Which operators carry a lower bound: 6 electrons in 5 orbitals of carbonyl selenide

Carbonyl selenide (COSe, SMILES O=C=[Se]). It lies along z. Bond lengths in Å: O–C 1.15; C–Se 1.67. We keep 6 electrons in 5 localized RHF/def2-SVP orbitals, and freeze the other 42. Filled in the mean field: 1 = πx(O–C), 2 = πy(O–C), 3 = πx(C–Se). Empty: 4 = πx*(O–C–Se), 5 = πy*(O–C–Se).

Let a_p and b_p remove an up and a down electron from orbital p, and E_pq = a_p†a_q + b_p†b_q. Then H = Σ h_pq E_pq + ½ Σ (pq|rs) (E_pq E_rs − δ_qr E_ps) is defined by these rounded integrals, with h_pq = h_qp and (pq|rs) = (qp|rs) = (rs|pq). Any others are set to zero. That can drop small repulsion integrals. With that and the rounding, this H is only a model of the active space. Energies are in millihartree.
h11 = −2928, h22 = −2928, h33 = −1740, h44 = −2133, h55 = −2157, h13 = −59, h14 = −234, h25 = −231, h34 = 309
(11|11) = 656, (11|22) = 599, (11|33) = 238, (11|44) = 478, (11|55) = 449, (22|22) = 656, (22|33) = 233, (22|44) = 449, (22|55) = 478, (33|33) = 398, (33|44) = 324, (33|55) = 306, (44|44) = 499, (44|55) = 460, (55|55) = 499
(12|12) = 28, (13|13) = 12, (14|14) = 121, (15|15) = 11, (24|24) = 11, (25|25) = 121, (34|34) = 65, (35|35) = 6, (45|45) = 19
(11|13) = −10, (11|14) = 119, (11|25) = 101, (11|34) = −98, (22|13) = −7, (22|14) = 101, (22|25) = 119, (22|34) = −89, (33|13) = 8, (33|14) = −47, (33|25) = −41, (33|34) = 29, (44|13) = 23, (44|14) = −20, (44|25) = −13, (44|34) = −87, (55|13) = 19, (55|14) = −13, (55|25) = −20, (55|34) = −76
(12|15) = 9, (12|24) = 9, (12|35) = −4, (12|45) = 15, (13|14) = −32, (13|25) = −26, (13|34) = −15, (14|25) = 98, (14|34) = 5, (15|23) = −3, (15|24) = 11, (15|35) = 2, (15|45) = −3, (23|24) = −3, (23|35) = −2, (23|45) = 2, (24|35) = 2, (24|45) = −3, (35|45) = −5

E₀ is the lowest energy of this finite-basis H for 6 electrons with total spin 0. ⟨H⟩ is linear in the moments γ_pq = ⟨E_pq⟩ and Γ(pq|rs) = ⟨E_pq E_rs⟩ − δ_qr γ_ps, the spin-free one- and two-electron reduced density matrices (RDMs). As H is real, we can take the state to be real, with γ_pq = γ_qp and Γ(pq|rs) = Γ(rs|pq) = Γ(qp|sr). Minimizing ⟨H⟩ over all values of the moments that meet a chosen set of necessary conditions is a semidefinite program, and gives a lower bound (the variational 2-RDM method, or bootstrap).

Our operators are the excitations E_pq, the triplet excitations M_pq = √6 b_p†a_q, the singlet pairs S_pq = b_q a_p + b_p a_q, the triplet pairs T_pq = √6 a_q a_p, the hole pairs S† and T†, and c_p = √2 a_p and c†. The square roots only clear fractions. Averaging a state over all directions of its spin leaves γ and Γ unchanged, so we always do so, for trial states too. Then γ and Γ determine the averages of our operators' products. Normal ordering gives
⟨E_pq†E_rs⟩ = δ_pr γ_qs + Γ(qp|rs)
⟨M_pq†M_rs⟩ = 3δ_pr γ_qs − Γ(qp|rs) − 2Γ(qs|rp)
⟨S_pq†S_rs⟩ = Γ(pr|qs) + Γ(ps|qr)
⟨T_pq†T_rs⟩ = Γ(pr|qs) − Γ(ps|qr)
For holes, add 2δ_pq w_rs + 2δ_rs w_pq − δ_ps w_rq − δ_rq w_ps to each Γ(pq|rs), where w = δ − γ.

The N-representability conditions that we impose are:
- Sum rules, two for the number of electrons and one for the total spin: R = Σ γ_pp − 6, R_pq = Σ_r Γ(pq|rr) − 5γ_pq and V_pq = Σ_r Γ(pr|rq) + γ_pq are zero.
- Box bounds: 0 ≤ γ_pp ≤ 2, 0 ≤ Γ(pp|qq) ≤ 4, and any other γ is within ±1 and Γ within ±2.
- ⟨A†A⟩ ≥ 0 for each single operator A above.
- The square O†O has ⟨O†O⟩ ≥ 0 for every real combination O of the operators in a chosen basis, so that their moment matrix ⟨A†B⟩ is positive semidefinite. It has a block for each type of operator, and the constant 1 counts as type E. Complete blocks give the P (S, T), Q (S†, T†) and G (E, M) conditions.

This H is small enough to diagonalize, so we do that first. To make a trial state, we take the main kets of the exact lowest state, and optimize and round their amplitudes. This trial state, which we don't normalize, gives an upper bound. In its kets, pq creates the singlet pair a_p†b_q† + a_q†b_p†, and pp creates a_p†b_p†.
ψ = 200|11 22 33⟩ − 20|11 33 55⟩ − 19|22 33 44⟩ − 14|11 22 44⟩ − 12|14 25 33⟩ − 7|11 25 33⟩ − 5|14 22 33⟩ − 4|14 33 55⟩ − 4|25 33 44⟩ + 3|12 33 45⟩ − 2|11 33 44⟩ + 2|11 44 55⟩ − 2|22 33 55⟩ + |11 25 34⟩ + |11 25 44⟩ − |13 25 44⟩ + |33 44 55⟩
Its energy is U ≈ −9336.177, and its correlation energy, counted from its first ket, is 54. The orbitals hold 1.96, 1.96, 1.99, 0.05 and 0.04 electrons. By the gap we mean U minus the lower bound, and by a gain or loss a rise or fall of the lower bound. We also use E₀ to judge our progress and decide when to stop.

We start with all 111 operators in the basis. The bound is then −9338.313, and the gap is 2.136. Adding the T1 and T2 conditions as well, ⟨O†O + OO†⟩ ≥ 0 for every cubic O, would leave 0.271. The question is which of our operators the bound needs, if we let the gap grow to a limit of about 6.8. Choices are made before rounding, and ties or very near ties are broken arbitrarily. Gains, losses and computed bounds follow from the rounded gaps, so a very small gain or loss shows as zero. Moments, matrix entries, weights and other diagnostics are each rounded from unrounded values, so they can disagree in the last digits, or show as zero when small. Numbers are computed in floating point unless they are called proved. Proved bounds are rounded outwards, and the windows between them come from the printed numbers, as do percentages. By the minimizer we mean the optimal moments, taken near their analytic centre if they aren't unique.

Leaving aside the smallest blocks:
block | operators | gap without it | gap with no other block
E | 26 | 110.1 | 45.4
M | 25 | 3.20 | 835
S | 15 | 2.675 | 2538
S† | 15 | 8.17 | 2129
T | 10 | 2.136 | 5947
T† | 10 | 3.55 | 5732

The dual solution is a certificate: it writes ⟨H⟩ as the bound plus nonnegative terms, such as weighted squares. A term's slack is its value in ψ, so the slacks add up to the gap and show where the bound, or ψ, falls short. In a tight certificate, an operator's square can therefore have a large weight only if the operator nearly annihilates ψ. A certificate's split into squares isn't unique, so squares that we quote in different places can come from different splits.

These are some of the certificate's main squares:
weight | operator | slack
210 | E25 + 0.64 E14 + 0.45 E11 − 1.67 + … | 0.74
135 | S33† + 0.38 S34† + 0.19 S13† + 0.08 S44† + … | 0.03
123 | E14 + 0.28 E22 + 0.22 E11 − 0.95 + … | 0.26
62 | S11† + 0.38 S14† + 0.19 S22† − 0.16 S13† + … | 0.06
53 | M44 + 0.97 M55 + 0.95 M11 + 0.89 M22 + … | 0.06
29 | T24† + 0.99 T15† − 0.25 T23† + 0.1 T35† + … | 0.21
24 | M25 + 0.82 M14 − 0.35 M22 − 0.34 M11 + … | 0.06
Since E25 puts an electron into the nearly full πy(O–C), it nearly annihilates ψ, and its square averages to only 0.062 there.
To see why S33† and S44† go together, note that S33†|11 22 44⟩ = S44†|11 22 33⟩. These kets have amplitudes −14 and 200 in ψ, so they cancel in S33† + 0.07 S44†. Its square averages to 0.00009 in ψ, against 0.019 for S33† alone.
Since E14 puts an electron into the nearly full πx(O–C), it nearly annihilates ψ, and its square averages to only 0.058 there.

We first remove the whole of blocks T, c and c†, which leaves a gap of 2.136. We then try removing each operator in turn, and drop E33, M12, M15, M21, M23, M24, M32, M33, M35, M42, M45, M51, M53, M54, S12, S13, S15, S23, S24, S34, S35, S45, S35† and T35†, which add little. That leaves a gap of 2.158. From here we remove one operator at a time. Removing an operator is like adding an infinite ε to its diagonal entry in the moment matrix. As ε grows, the bound falls at the rate Z, the operator's diagonal entry in the certificate's Gram matrix. But Z shrinks as other operators take over, at first over the range r = −Z/(dZ/dε). So Zr is a rough guide to the loss. It is usually too low, and far too low if the others can't take over fully. One extra solve gives Z and r for every operator, from the interior-point solver's Hessian on the central path at a barrier weight of gap/200. The first time, we try every removal by solving again. After that we try the four with the least Zr, five at random, and those that lost least when last tried. We take the one that loses least, and the tables show it with a random sample of the others that we tried.

Next we remove these, with the gap after each: E23 → 2.169; S23† → 2.189.

With 65 operators left, the gap is 2.189. We try 10 removals, and show 5.
operator | Z | r | Zr | loss
1 | 654 | 0.0024 | 1.6 | 4.73
E11 | 49 | 0.036 | 1.8 | 4.21
E51 | 0.020 | 1.0 | 0.020 | 0.020
S25 | 1.1 | 0.027 | 0.030 | 0.038
T34† | 13 | 0.0015 | 0.020 | 0.047
We remove E51, which moves an electron from πx(O–C) to πy*(O–C–Se).

Next we remove E32, which leaves a gap of 2.245.

With 63 operators left, the gap is 2.245. We try 12 removals, and show 6.
operator | Z | r | Zr | loss
E42 | 0.019 | 1.1 | 0.021 | 0.038
M34 | 29 | 0.0042 | 0.12 | 7.74
S14 | 1.6 | 0.028 | 0.045 | 0.069
S25† | 7.6 | 0.032 | 0.24 | 0.597
T12† | 93 | 0.036 | 3.3 | 1.34
T13† | 1.5 | 0.011 | 0.017 | 0.095
We remove E42, which moves an electron from πy(O–C) to πx*(O–C–Se).

Next we remove S25, which leaves a gap of 2.322.

With 61 operators left, the gap is 2.322. We try 11 removals, and show 7.
operator | Z | r | Zr | loss
E22 | 44 | 0.013 | 0.57 | 1.41
E34 | 76 | 0.0025 | 0.19 | 0.73
E55 | 4.7 | 0.0075 | 0.035 | 0.065
M11 | 22 | 0.0027 | 0.059 | 0.101
M52 | 0.31 | 1.4 | 0.43 | 0.69
S14 | 1.5 | 0.028 | 0.042 | 0.062
T13† | 1.7 | 0.010 | 0.017 | 0.089
We remove S14, which takes a singlet pair from πx(O–C) and πx*(O–C–Se).

With 60 operators left, the gap is 2.384. We try 10 removals, and show 6.
operator | Z | r | Zr | loss
E11 | 47 | 0.042 | 2.0 | 5.28
E35 | 6.5 | 0.016 | 0.10 | 0.227
M43 | 0.16 | 0.46 | 0.074 | 0.047
S22 | 0.10 | 1.4 | 0.14 | 0.334
S15† | 3.0 | 0.013 | 0.039 | 0.076
T34† | 15 | 0.0016 | 0.024 | 0.072
We remove M43, which moves an electron from πx(C–Se) to πx*(O–C–Se) and flips its spin.
The new minimizer has Γ(24|35) = −0.08 (−0.01 in ψ; coefficient 4 in ⟨H⟩, counting every term with this moment). For A = M34, B = M25, C = M43 and D = M52,
⟨A†A⟩ = 3γ44 − 2Γ(33|44) − Γ(34|43) = 0.0324
⟨A†B⟩ = −2Γ(23|45) − Γ(25|43) = 0.0182, ⟨B†B⟩ = 3γ55 − 2Γ(22|55) − Γ(25|52) = 0.086
⟨A†C⟩ = −3Γ(34|34) = 0.433, ⟨B†C⟩ = −2Γ(24|35) − Γ(25|34) = 0.154, ⟨C†C⟩ = 3γ33 − 2Γ(33|44) − Γ(34|43) = 5.84
⟨A†D⟩ = −2Γ(24|35) − Γ(25|34) = 0.154, ⟨B†D⟩ = −3Γ(25|25) = 0.656, ⟨C†D⟩ = −2Γ(23|45) − Γ(25|43) = 0.02, ⟨D†D⟩ = 3γ22 − 2Γ(22|55) − Γ(25|52) = 5.79
So O = A + 0.6B − 0.1C − 0.1D has ⟨O†O⟩ = −0.013, against 0.018 in ψ.

With 59 operators left, the gap is 2.431. We try 17 removals, and show 8.
operator | Z | r | Zr | loss
E31 | 7.1 | 0.0051 | 0.036 | 5.72
E53 | 0.10 | 4.6 | 0.46 | 0.62
M11 | 44 | 0.0065 | 0.29 | 0.271
M22 | 46 | 0.012 | 0.55 | 0.303
S24† | 4.2 | 0.022 | 0.092 | 0.234
S25† | 8.7 | 0.036 | 0.31 | 8.95
T13† | 1.7 | 0.013 | 0.022 | 0.131
T34† | 7.4 | 0.0027 | 0.020 | 0.084
We remove T34†, which puts a triplet pair into πx(C–Se) and πx*(O–C–Se). That makes M22 matter more: its loss rises from 0.303 to 0.48.
The new minimizer has γ55 = 0.051 (0.042 in ψ) and Γ(23|54) = −0.010 (0.000 in ψ; coefficient 4 in ⟨H⟩). For A = T25† and B = T34†,
⟨A†A⟩ = 6 − 3γ22 − 3γ55 + Γ(22|55) − Γ(25|52) = 0
⟨A†B⟩ = Γ(23|54) − Γ(24|53) = −0.017, ⟨B†B⟩ = 6 − 3γ33 − 3γ44 + Γ(33|44) − Γ(34|43) = 0.001
So O = A + B has ⟨O†O⟩ = −0.033, against 0.0019 in ψ.

With 58 operators left, the gap is 2.515. We try 14 removals, and show 5.
operator | Z | r | Zr | loss
E45 | 12 | 0.0055 | 0.066 | 1.53
M13 | 2.3 | 0.077 | 0.18 | 0.345
S13† | 17 | 0.0041 | 0.070 | 0.287
T13† | 1.6 | 0.011 | 0.018 | 0.068
T23† | 2.5 | 0.036 | 0.090 | 0.289
We remove T13†, which puts a triplet pair into πx(O–C) and πx(C–Se).
The new minimizer has Γ(15|32) = 0.018 (0.000 in ψ; coefficient −6 in ⟨H⟩) and γ55 = 0.051 (0.042 in ψ). For A = T25† and B = T13†,
⟨A†A⟩ = 6 − 3γ22 − 3γ55 + Γ(22|55) − Γ(25|52) = 0
⟨A†B⟩ = Γ(12|35) − Γ(15|32) = −0.031, ⟨B†B⟩ = 6 − 3γ11 − 3γ33 + Γ(11|33) − Γ(13|31) = 0.009
So O = A + 0.9B has ⟨O†O⟩ = −0.049, against 0.0019 in ψ.

With 57 operators left, the gap is 2.583. We try 10 removals, and show 6.
operator | Z | r | Zr | loss
E54 | 5.2 | 0.013 | 0.068 | 1.49
M34 | 1.6 | 0.027 | 0.043 | 8.01
S33 | 0.082 | 1.4 | 0.11 | 0.188
S15† | 3.1 | 0.019 | 0.059 | 0.094
T14† | 43 | 0.00076 | 0.033 | 0.333
T25† | 50 | 0.00066 | 0.033 | 0.333
We remove S15†, which puts a singlet pair into πx(O–C) and πy*(O–C–Se). That makes the constant matter more: its loss rises from 5.20 to 6.83.
The new minimizer has Γ(11|22) = 3.837 (3.858 in ψ). For A = S12†, B = S15† and C = S45†,
⟨A†A⟩ = 2 − γ11 − γ22 + Γ(11|22) + Γ(12|21) = 0.0167
⟨A†B⟩ = −γ25 + Γ(11|25) + Γ(12|51) = −0.0148, ⟨B†B⟩ = 2 − γ11 − γ55 + Γ(11|55) + Γ(15|51) = 0.030
⟨A†C⟩ = Γ(14|25) + Γ(15|24) = −0.171, ⟨B†C⟩ = −γ14 + Γ(14|55) + Γ(15|54) = 0.035, ⟨C†C⟩ = 2 − γ44 − γ55 + Γ(44|55) + Γ(45|54) = 1.92
So O = A + 0.4B + 0.1C has ⟨O†O⟩ = −0.0025, against 0.0014 in ψ.

Next we remove these, with the gap after each: E21 → 2.777; S33 → 3.02.

With 54 operators left, the gap is 3.02. We try 14 removals, and show 6.
operator | Z | r | Zr | loss
E34 | 82 | 0.016 | 1.3 | 1.55
E43 | 0.58 | 0.78 | 0.45 | 0.64
M13 | 2.4 | 0.070 | 0.17 | 0.33
S24† | 4.1 | 0.049 | 0.20 | 0.34
T23† | 2.9 | 0.030 | 0.087 | 0.37
T25† | 50 | 0.00069 | 0.035 | 0.45
We remove M13, which moves an electron from πx(C–Se) to πx(O–C) and flips its spin.
The new minimizer has Γ(12|23) = −0.008 (−0.001 in ψ; coefficient 0 in ⟨H⟩) and Γ(15|53) = −0.006 (−0.001 in ψ; coefficient 4 in ⟨H⟩). For A = M31, B = M22, C = M55 and D = M13,
⟨A†A⟩ = 3γ11 − 2Γ(11|33) − Γ(13|31) = 0.030
⟨A†B⟩ = −2Γ(12|23) − Γ(13|22) = 0.0081, ⟨B†B⟩ = 3γ22 − 3Γ(22|22) = 0.062
⟨A†C⟩ = −Γ(13|55) − 2Γ(15|53) = 0.0087, ⟨B†C⟩ = −Γ(22|55) − 2Γ(25|52) = −0.058, ⟨C†C⟩ = 3γ55 − 3Γ(55|55) = 0.069
⟨A†D⟩ = −3Γ(13|13) = −0.049, ⟨B†D⟩ = −2Γ(12|23) − Γ(13|22) = 0.008, ⟨C†D⟩ = −Γ(13|55) − 2Γ(15|53) = 0.009, ⟨D†D⟩ = 3γ33 − 2Γ(11|33) − Γ(13|31) = 0.124
So O = A − 0.8B − 0.8C + 0.5D has ⟨O†O⟩ = −0.019, against 0.025 in ψ.

With 53 operators left, the gap is 3.35. We try 12 removals, and show 6.
operator | Z | r | Zr | loss
M44 | 19 | 0.0060 | 0.11 | 0.15
S22 | 0.11 | 1.3 | 0.14 | 0.30
S44 | 4.8 | 0.035 | 0.17 | 0.41
S34† | 31 | 0.015 | 0.47 | 20.82
S44† | 2.0 | 2.9 | 5.8 | 9.53
T12† | 97 | 0.044 | 4.3 | 2.34
We remove M44, which flips the spin in πx*(O–C–Se).
The new minimizer has Γ(24|45) = 0.006 (−0.008 in ψ; coefficient −6 in ⟨H⟩) and Γ(25|25) = −0.215 (−0.191 in ψ; coefficient 121 in ⟨H⟩). For A = M25, B = M44, C = M55 and D = M52,
⟨A†A⟩ = 3γ55 − 2Γ(22|55) − Γ(25|52) = 0.086
⟨A†B⟩ = −2Γ(24|45) − Γ(25|44) = −0.032, ⟨B†B⟩ = 3γ44 − 3Γ(44|44) = 0.072
⟨A†C⟩ = −3Γ(25|55) = −0.040, ⟨B†C⟩ = −Γ(44|55) − 2Γ(45|54) = −0.026, ⟨C†C⟩ = 3γ55 − 3Γ(55|55) = 0.066
⟨A†D⟩ = −3Γ(25|25) = 0.646, ⟨B†D⟩ = −2Γ(24|45) − Γ(25|44) = −0.03, ⟨C†D⟩ = 3γ25 − 3Γ(25|55) = −0.18, ⟨D†D⟩ = 3γ22 − 2Γ(22|55) − Γ(25|52) = 5.78
So O = A + 0.5B + 0.5C − 0.1D has ⟨O†O⟩ = −0.015, against 0.014 in ψ.

With 52 operators left, the gap is 3.50. We try 10 removals, and show 7.
operator | Z | r | Zr | loss
E53 | 0.11 | 4.4 | 0.48 | 4.36
S22 | 0.088 | 1.4 | 0.12 | 0.26
S22† | 53 | 0.038 | 2.0 | 60.8
S45† | 0.71 | 1.5 | 1.1 | 1.15
T14† | 29 | 0.0013 | 0.038 | 0.33
T24† | 36 | 0.067 | 2.4 | 0.93
T25† | 47 | 0.00082 | 0.039 | 0.33
We remove S22, which takes a singlet pair from πy(O–C). That makes S44† matter more: its loss rises from 9.44 to 30.8.
The new minimizer has Γ(45|45) = −0.007 (0.004 in ψ; coefficient 19 in ⟨H⟩), Γ(24|24) = −0.07 (−0.02 in ψ; coefficient 11 in ⟨H⟩), Γ(15|15) = −0.054 (−0.019 in ψ; coefficient 11 in ⟨H⟩), Γ(11|11) = 1.94, Γ(12|12) = 0.01, Γ(14|14) = −0.21, Γ(22|22) = 1.93, Γ(25|25) = −0.22, Γ(44|44) = 0.030 and Γ(55|55) = 0.028. For O = S44 + S55 + 0.1 S11 + 0.1 S22,
⟨O†O⟩ = 2Γ(44|44) + 2Γ(55|55) + 0.02Γ(11|11) + 0.02Γ(22|22) + 4Γ(45|45) + 0.4Γ(14|14) + 0.4Γ(24|24) + 0.4Γ(15|15) + 0.4Γ(25|25) + 0.04Γ(12|12) = 0.193 (diagonal) − 0.249 (cross terms) = −0.056, against 0.029 in ψ.

With 51 operators left, the gap is 3.76. We try 9 removals, and show 6.
operator | Z | r | Zr | loss
M25 | 28 | 0.044 | 1.2 | 22.01
S11 | 0.095 | 1.2 | 0.11 | 0.15
S24† | 4.3 | 0.046 | 0.20 | 0.30
S34† | 33 | 0.031 | 1.0 | 22.25
T14† | 29 | 0.0013 | 0.038 | 0.13
T25† | 46 | 0.00085 | 0.039 | 0.13
We remove T14†, which puts a triplet pair into πx(O–C) and πx*(O–C–Se).
The new minimizer has γ55 = 0.052 (0.042 in ψ) and Γ(12|45) = −0.016 (−0.003 in ψ; coefficient 30 in ⟨H⟩). For A = T14† and B = T25†,
⟨A†A⟩ = 6 − 3γ11 − 3γ44 + Γ(11|44) − Γ(14|41) = 0
⟨A†B⟩ = Γ(12|45) − Γ(15|42) = −0.017, ⟨B†B⟩ = 6 − 3γ22 − 3γ55 + Γ(22|55) − Γ(25|52) = 0
So O = A + B has ⟨O†O⟩ = −0.034, against 0.0003 in ψ.

Next we remove T25†, which leaves a gap of 3.89.

With 49 operators left, the gap is 3.89. We try 9 removals, and show 8.
operator | Z | r | Zr | loss
E34 | 84 | 0.023 | 1.9 | 3.14
E44 | 17 | 0.022 | 0.37 | 24.00
E45 | 19 | 0.019 | 0.36 | 1.88
S11 | 0.048 | 0.88 | 0.042 | 0.02
S44 | 2.9 | 0.016 | 0.046 | 0.02
S55 | 0.54 | 0.066 | 0.036 | 0.02
S22† | 51 | 0.041 | 2.1 | 90.5
T24† | 34 | 0.061 | 2.1 | 0.82
We remove S11, which takes a singlet pair from πx(O–C).
The new minimizer has Γ(45|45) = −0.013 (0.004 in ψ; coefficient 19 in ⟨H⟩), Γ(14|14) = −0.215 (−0.18 in ψ; coefficient 121 in ⟨H⟩), Γ(11|11) = 1.94, Γ(15|15) = −0.07, Γ(44|44) = 0.025 and Γ(55|55) = 0.027. For O = S44 + 0.6 S55 + 0.1 S11,
⟨O†O⟩ = 2Γ(44|44) + 0.72Γ(55|55) + 0.02Γ(11|11) + 2.4Γ(45|45) + 0.4Γ(14|14) + 0.24Γ(15|15) = 0.050 + 0.019 + 0.039 − 0.031 − 0.086 − 0.017 = −0.026, against 0.044 in ψ.

Next we remove these, with the gap after each: S44 → 3.91; S55 → 3.91.

With 46 operators left, the gap is 3.91. We try 11 removals, and show 7.
operator | Z | r | Zr | loss
E31 | 19 | 0.011 | 0.21 | 7.00
M22 | 10 | 0.016 | 0.16 | 0.25
M31 | 1.3 | 0.040 | 0.052 | 12.05
M34 | 2.0 | 0.033 | 0.066 | 8.06
M55 | 4.9 | 0.013 | 0.064 | 0.12
S33† | 134 | 0.067 | 9.0 | 16.75
T23† | 5.1 | 0.018 | 0.092 | 0.72
We remove M55, which flips the spin in πy*(O–C–Se). That makes M14 matter more: its loss rises from 1.49 to 2.21.
The new minimizer has Γ(12|23) = −0.010 (−0.001 in ψ; coefficient 0 in ⟨H⟩) and Γ(55|55) = 0.029 (0.021 in ψ). For A = M22, B = M55, C = M31 and D = M11,
⟨A†A⟩ = 3γ22 − 3Γ(22|22) = 0.056
⟨A†B⟩ = −Γ(22|55) − 2Γ(25|52) = −0.0611, ⟨B†B⟩ = 3γ55 − 3Γ(55|55) = 0.067
⟨A†C⟩ = −2Γ(12|23) − Γ(13|22) = 0.0199, ⟨B†C⟩ = −Γ(13|55) − 2Γ(15|53) = −0.009, ⟨C†C⟩ = 3γ11 − 2Γ(11|33) − Γ(13|31) = 0.024
⟨A†D⟩ = −Γ(11|22) − 2Γ(12|21) = −0.012, ⟨B†D⟩ = −Γ(11|55) − 2Γ(15|51) = 0.025, ⟨C†D⟩ = −3Γ(11|13) = −0.017, ⟨D†D⟩ = 3γ11 − 3Γ(11|11) = 0.046
So O = A + 0.9B − 0.6C − 0.4D has ⟨O†O⟩ = −0.014, against 0.027 in ψ.

Next we remove these, with the gap after each: S24† → 4.25; T15† → 4.94.

With 43 operators left, the gap is 4.94. We try 12 removals, and show 9.
operator | Z | r | Zr | loss
E22 | 53 | 0.041 | 2.2 | 6.61
E45 | 52 | 0.052 | 2.7 | 31.8
M31 | 1.5 | 0.027 | 0.041 | 12.01
M34 | 1.0 | 0.038 | 0.038 | 8.00
M41 | 0.39 | 3.0 | 1.2 | 1.74
S45† | 0.55 | 0.86 | 0.47 | 0.49
T23† | 4.8 | 0.059 | 0.28 | 1.03
T24† | 4.6 | 0.087 | 0.40 | 0.60
T45† | 0.32 | 3.3 | 1.1 | 1.64
We remove S45†, which puts a singlet pair into πx*(O–C–Se) and πy*(O–C–Se). That makes E22 matter more: its loss rises from 6.61 to 11.44.

Next we remove S12†, which leaves a gap of 5.43.

With 41 operators left, the gap is 5.43. We try 11 removals, and show 5.
operator | Z | r | Zr | loss
M31 | 2.1 | 0.032 | 0.067 | 12.07
M34 | 0.74 | 0.049 | 0.036 | 8.00
S11† | 35 | 0.084 | 2.9 | 114.7
T23† | 5.2 | 0.019 | 0.10 | 0.97
T24† | 4.1 | 0.13 | 0.53 | 0.86
We remove T24†, which puts a triplet pair into πy(O–C) and πx*(O–C–Se). That makes the constant matter more: its loss rises from 109.1 to 219.9.

With 40 operators left, the gap is 6.29. We try 11 removals, and show 8.
operator | Z | r | Zr | loss
E14 | 202 | 0.34 | 69 | 173.1
E22 | 79 | 0.069 | 5.5 | 162.3
M14 | 36 | 0.13 | 4.7 | 6.98
M31 | 2.7 | 0.035 | 0.095 | 12.14
M34 | 0.90 | 0.052 | 0.047 | 7.97
S13† | 8.2 | 0.023 | 0.19 | 12.40
S33† | 105 | 0.13 | 14 | 17.94
T23† | 4.3 | 0.024 | 0.10 | 0.41
We remove T23†, which puts a triplet pair into πy(O–C) and πx(C–Se).

Every removal that we try now would take the gap past our limit, so we stop. A check of all the removals shows that the cheapest, of M22, would raise it to 7.55. We end with these 39 operators, for which the bound is −9342.88 and the gap is 6.70:
Block E: all but E21, E23, E32, E33, E42 and E51
Block M: M11, M14, M22, M25, M31, M34, M41, M52
Block S†: all but S12†, S15†, S23†, S24†, S35† and S45†
Block T†: T12†, T45†

Losses don't add. Two operators that can stand in for each other lose more together than the sum, and two that need each other lose less. We try a random 40 of the 497 pairs that share an orbital or a block. These are the three that lose most relative to the sum, the two that lose least, and three more at random:
A | B | without A | without B | without both
E12 | E15 | 8.94 | 1.70 | 24.7
E13 | E52 | 4.67 | 39.6 | 101.5
E45 | M14 | 33.6 | 6.82 | 106.0
M14 | T45† | 6.82 | 2.14 | 6.82
M25 | M52 | 27.7 | 6.08 | 49.3
M41 | S34† | 5.79 | 23.4 | 29.3
M41 | T45† | 5.79 | 2.14 | 6.10
S34† | S55† | 23.4 | 23.08 | 46.0

For a proof in whole numbers, we take the conditions that we chose, and leave out operators or split blocks wherever that loses little. We then search for whole numbers near their sum-of-squares certificate for 20⟨H⟩, by lattice reduction and simulated annealing, having found nothing good enough for 4⟨H⟩ or 10⟨H⟩. Each Gram matrix Z below is given by its lower triangle. It is positive semidefinite, since in Gaussian elimination every pivot is positive, and so Σ Z_AB ⟨A†B⟩ ≥ 0.

1: 16474
E25: −7585 4513
E14: −6765 2444 4156
E34: 962 −20 306 1978
E11: −4421 2257 1437 −275 1510
E22: −4214 1751 2127 −164 807 1405
E44: −1178 482 230 −313 675 −70 613
E31: 1179 −404 −973 20 37 −662 304 611
E55: −691 351 336 59 −94 460 −379 −286 429
E41: −1708 866 749 38 450 452 85 −155 83 194
E52: −1665 779 792 28 418 460 78 −168 83 186 183
E13: 841 −351 −390 −105 −350 −93 −230 −104 112 −86 −86 151
E43: 135 −31 33 218 −33 −31 −23 9 −7 0 0 −15 25
Pivots: 16474, 1021, 937, 724, 193, 0.06, 6.8, 48, 4.3, 0.02, 0.008, 3.5, 0.008

E12: 1900
E45: 1640 1452
E24: −110 −88 429
E35: −78 −61 0 398
E15: −110 0 131 162 373
E54: 211 164 −20 −83 −96 49
E53: −20 −15 34 8 18 −5 3
Pivots: 1900, 36, 421, 394, 41, 1.3, 0.02

M25: 966
M14: 659 899
M11: −193 −365 222
M31: 30 −187 183 218
M22: −310 −141 10 −61 119
M34: −20 84 −7 16 13 59
M52: −109 −90 28 1 33 −3 13
M41: −84 −97 35 12 21 −9 11 11
Pivots: 966, 449, 62, 15, 4.6, 5.6, 0.06, 0.02

S33†: 1967
S34†: 1093 807
S11†: 112 −71 622
S22†: 0 −30 140 449
S13†: −136 −229 115 0 187
S14†: −102 0 121 145 −63 122
S25†: −20 40 90 99 −60 89 72
S44†: 216 101 85 55 1 12 14 36
S55†: 26 −1 55 52 11 18 13 13 9
Pivots: 1967, 200, 527, 417, 57, 5.8, 4.5, 0.02, 0.03

T12†: 2051
T45†: 128 8
Pivots: 2051, 0.01

Single squares, with |O|² = O†O: 625|S35†|² + 1705|T25†|² + 444|T14†|²
Sum rules: −21530 R + 4341 R11 + 1108 R13 − 1358 R14 + 3994 R22 − 1640 R25 + 668 R33 − 3144 R34 + 5123 R44 + 4827 R55 + 131 V11 − 244 V13 − 120 V14 + 620 V22 − 80 V25 − 622 V33 − 68 V34 − 829 V44 − 284 V55
Subtract the averages of all these from 20⟨H⟩. For example, these coefficients of 20⟨H⟩ split as follows:
γ25: −9240 = −15052 (E) − 1860 (M) − 448 (S†) + 8120 (sum rules)
Γ(11|25): 4040 = 5350 (E) + 330 (M) − 1640 (sum rules)
Γ(12|21): 560 = 1900 (E) − 40 (M) − 2051 (T†) + 751 (sum rules)
Γ(13|31): 240 = 762 (E) − 218 (M) + 187 (S†) − 491 (sum rules)
Γ(14|14): 2420 = 1498 (E) + 582 (M) + 340 (S†)
Γ(14|22): 4040 = 5158 (E) + 240 (M) − 1358 (sum rules)
Γ(14|25): 3920 = 3316 (E) + 348 (M) + 256 (T†)
Γ(22|25): 4760 = 4422 (E) + 1662 (M) + 396 (S†) − 1720 (sum rules)
Γ(25|25): 2420 = 1558 (E) + 654 (M) + 208 (S†)
The remainder is −186860 − 2Γ(22|33) + 3Γ(22|44) + 2Γ(23|32) + 11Γ(44|44), which by the box bounds is at least −186872.
So E₀ ≥ −186872/20. The computed bound was −9342.88, so this shorter proof gives up 0.72.

With the trial state, we have proved −9343.60 ≤ E₀ ≤ −9336.17, a window of 7.43, or 14% of ψ's correlation energy. Our earlier diagonalization gave E₀ ≈ −9336.41, so the lower bound is off by 7.19 and the upper by 0.24.